A strict-correlation bound on the ground state of two electrons hopping on 7 sites of a triangular lattice

A finite lattice model has two spin-½ electrons, at most two per site. Along two unit vectors at 60°, the sites are A (2,0), B (3,0), C (1,1), D (2,1), E (3,1), F (1,2), G (0,3):

   A B
  C D E
   F
  G

The softened Coulomb pair energy 120/(r + 1) is rounded to w = 60, 44, 40, 33, 30 at squared distances r² = 1, 3, 4, 7, 9. A pair on one site has w = 120. A uniform field, adding 12 per unit of the first coordinate, gives the rounded site energies v = A 24, B 36, C 12, D 24, E 36, F 12, G 0. With n_i counting the particles on site i, the Hamiltonian is Ĥ = T + Σ v_i n_i + W, where W is the total repulsion and T hops with amplitude −t = −15 along the bonds AB, AC, AD, BD, BE, CD, CF, DE, DF, FG. E₀ is its lowest eigenvalue.

Bounds are rounded outwards (lower ones down, upper ones up). Gaps come from the printed numbers.

The pair energies are
    A   B   C   D   E   F   G
A 120  60  60  60  44  44  33
B     120  44  60  60  40  30
C         120  60  40  60  44
D             120  60  60  40
E                 120  44  33
F                     120  60
G                         120

Upper bounds. Without hopping, the best configuration (list of occupied sites) is CG, with repulsion 44 and site energy 12, so E₀ ≤ 56. A trial vector from diagonalizing 49 states of least |S_z| gives E₀ ≤ 1.75, with ⟨n⟩ = A 0.26, B 0.16, C 0.31, D 0.35, E 0.08, F 0.35, G 0.49. Gaps are relative to the 54.25 that hopping gains.

Lower bounds. For any potential u, Ĥ = (T + Σ (v_i + u_i) n_i) + (W − Σ u_i n_i). The first part describes free fermions, and is at least the sum of its lowest filled levels, which are rounded down here. The second is classical, and is at least its minimum over the 28 configurations.
1. Take u = 0. The filled levels sum to −2·28.04 = −56.08. The classical minimum is 30, at BG. So E₀ ≥ −26.08 (gap 51%).
2. Take u = −v, which leaves bare hopping. The filled levels sum to −2·48.80 = −97.60. The classical minimum is 44 + 12 = 56, at CG. So E₀ ≥ −41.60 (gap 80%).
3. Take the mean field of the trial occupations, Σ_{j≠i} w_ij ⟨n_j⟩ + 60⟨n_i⟩, rounded and shifted: u = (9, 2, 17, 19, 0, 20, 3). The filled levels sum to −2·14.21 = −28.42. The classical minimum is 44 − 29 = 15, at AF. So E₀ ≥ −13.42 (gap 28%).
4. Maximize over u, which is Kohn–Sham theory with the strictly correlated functional, and round: u = (8, 4, 23, 20, 0, 19, 3). The filled levels sum to −2·13.09 = −26.18. The classical minimum is 44 − 27 = 17, at AF (tied with BC, BF, CD, CE and DG). So E₀ ≥ −9.18 (gap 20%).

Before u is rounded, mixtures of the free ground states and of the classical minima share one density, A 0.29, B 0.18, C 0.31, D 0.42, E 0.11, F 0.37, G 0.32 (uncertified). The determinant of the filled levels is itself a trial state, with energy at most 9.3. The gap of 10.93 has two sources: the trial vector lies 4.04 above step 4's sum of levels and 6.89 above its classical minimum. Eight of the vector's likeliest configurations are
configuration | repulsion W | Σu | W − Σu above its minimum | probability
DG | 40 | 23 | 0 | 0.143
AG | 33 | 11 | 5 | 0.111
CG | 44 | 26 | 1 | 0.103
DF | 60 | 39 | 4 | 0.083
AF | 44 | 27 | 0 | 0.074
BG | 30 | 7 | 6 | 0.066
CF | 60 | 42 | 1 | 0.066
CD | 60 | 43 | 0 | 0.053

Changing the hopping, with u optimized anew and each gap relative to that hopping's gain:
t | E₀ ≥, with u = 0 | E₀ ≥, best u | E₀ ≤ | gap
1 | 29.8 | 54.884 | 55.023 | 14%
3 | 28.4 | 49.47 | 50.41 | 17%
10 | 3.4 | 18.06 | 25.32 | 24%
15 | −26.1 | −9.18 | 1.75 | 20%
30 | −121.0 | −101.03 | −87.28 | 9.6%
100 | −574.6 | −553.04 | −537.82 | 2.6%